The ground-state spin of Fe₈ as a sulfide-bridged singly bridged double cubane

Sites 1, 2, 3, 6, 7, 8 are Fe³⁺ (s = 5/2); sites 4, 5 are Fe²⁺ (s = 2). H = Σ J Sᵢ·Sⱼ over 13 bonds (model values, cm⁻¹):
J = 250 on 1–2, 1–3, 2–3, 6–7, 6–8, 7–8
J = 100 on 1–4, 2–4, 3–4, 5–6, 5–7, 5–8
J = 50 on 4–5
Without diagonalizing, which total spin from 0 to 19 has the least energy E(S)? M is the total Sᶻ.

Bounds are rounded outwards (lower ones down, upper ones up). Differences and the percentage come from the printed bounds.

Lieb–Mattis fails on the loop 1–2–3–1, with its 3 antiferromagnetic bonds. A best collinear state turns 2, 3, 5, 6 down and frustrates 1–4, 2–3, 5–6, 7–8, for an energy −12575 + 2×4125 = −4325 and |M| = 0.

S(A) sums the spins on the sites A, and a ⊗ b → c gives the sizes of two spins and of their sum. In a coupled state Sᵢ acts as gᵢS(A) (projection theorem), with g = 1 at first. Joining A to B adds the energy K times the product S(A)·S(B), where K = Σ J gᵢgⱼ over the bonds between them:
  S₂ with S₃, 5/2 ⊗ 5/2 → 2: product (6 − 8.75 − 8.75)/2 = −5.75, K = 250, energy −1437.5; g scales by 1/2 and 1/2.
  S₁ with S(2,3), 5/2 ⊗ 2 → 1/2: product (0.75 − 8.75 − 6)/2 = −7, K = 2×250×(1/2) = 250, energy −1750; g scales by (8.75 − 7)/0.75 = 7/3 and −4/3.
  S(1,2,3) with S₄, 1/2 ⊗ 2 → 3/2: product (3.75 − 0.75 − 6)/2 = −1.5, K = 100×(7/3) + 2×100×(−2/3) = 100, energy −150; g scales by (0.75 − 1.5)/3.75 = −1/5 and 6/5.
  S₇ with S₈, 5/2 ⊗ 5/2 → 2: product (6 − 8.75 − 8.75)/2 = −5.75, K = 250, energy −1437.5; g scales by 1/2 and 1/2.
  S₆ with S(7,8), 5/2 ⊗ 2 → 1/2: product (0.75 − 8.75 − 6)/2 = −7, K = 2×250×(1/2) = 250, energy −1750; g scales by (8.75 − 7)/0.75 = 7/3 and −4/3.
  S(1,2,3,4) with S₅, 3/2 ⊗ 2 → 1/2: product (0.75 − 3.75 − 6)/2 = −4.5, K = 50×(6/5) = 60, energy −270; g scales by (3.75 − 4.5)/0.75 = −1 and 2.
  S(1…5) with S(6,7,8), 1/2 ⊗ 1/2 → 0: product (0 − 0.75 − 0.75)/2 = −0.75, K = 100×2×(7/3) + 2×100×(−2/3)×2 = 200, energy −150.
So min E ≤ −2×1437.5 − 2×1750 − 2×150 − 270 = −6945, with S = 0. A matrix-product state certifies E(0) ≤ −6946.2. Any sector with a lower bound above that is out.

Split H − 250M into solvable pieces, whose minima add up to a lower bound. M′ is a piece's own M:
  50 S₄·S₅ − 100M′ is least at 2 ⊗ 2 → 1: 50×(−5) − 100×1 = −350
  75 S(1,2,3)² − 100M′ is least at spin 1/2: 75×0.75 − 100×(1/2) = 6.25; likewise S(6,7,8)²
  50 S(1,2,3,4)² − 150M′ is least at spin 1/2: 50×0.75 − 150×(1/2) = −37.5; likewise S(5,6,7,8)²
Bonds in several pieces get their full J: 150 + 100 = 250 on 1–2 (and bonds equivalent by symmetry). The pieces' fields total 150 + 100 = 250 on every site. Subtract the squares' s(s+1) terms, 7162.5. The sum is −350 + 2×6.25 − 2×37.5 − 7162.5 = −7575, so at M = S, E(S) ≥ −7575 + 250S. That reaches −6946.2 at S ≈ 2.52, and excludes S ≥ 3.

A moment bound minimizes ⟨H⟩ requiring only ⟨O†O⟩ ≥ 0 for spin polynomials O of a given degree (at degree 3, scalars and vectors on connected sites), and that S² acts as S(S+1) in the moments used. Optimality adds two facts about a sector's lowest state: ⟨[H, Sᵢ·Sⱼ×Sₖ]⟩ = 0, and ⟨[O, [H, O]]⟩ ≥ 0 for O = Σ c Sᵢ·Sⱼ. Certified bounds on E(S) (costs are for S = 0), with a dash where one wasn't run:
S | multiplets | degree 1 (5 moments, <0.1 s) ≥ | degree 2 (37, <0.1 s) ≥ | + optimality (37, <0.1 s) ≥ | + degree 3 (111, 0.4 s) ≥ | trial ≤
0 | 2085 | −7102.6 | −6948.2 | −6948.1 | −6947.4 | −6946.2
1 | 6005 | −7036.8 | −6891.9 | −6891.7 | −6886.1 | −6885.8
2 | 9225 | −6905.2 | −6776.8 | – | – | –
The spins not listed are already excluded.

Degree 1 removes S = 2; degree 2 removes S = 1. E(0) is enclosed to 1.2 cm⁻¹ (0.017% of 6946.2). So the ground state has S = 0, as the collinear state suggests. The lowest level of another spin lies between −6886.1 + 6946.2 = 60.1 and −6885.8 + 6947.4 = 61.6 cm⁻¹ higher.

Uncertified, symmetrized ⟨Sᵢ·Sⱼ⟩ at S = 0 in the last relaxation (trial state in brackets), for one bond of each symmetry class: −4.23 (−4.25) on 1–2, −0.56 (−0.50) on 1–4, −5.37 (−5.45) on 4–5.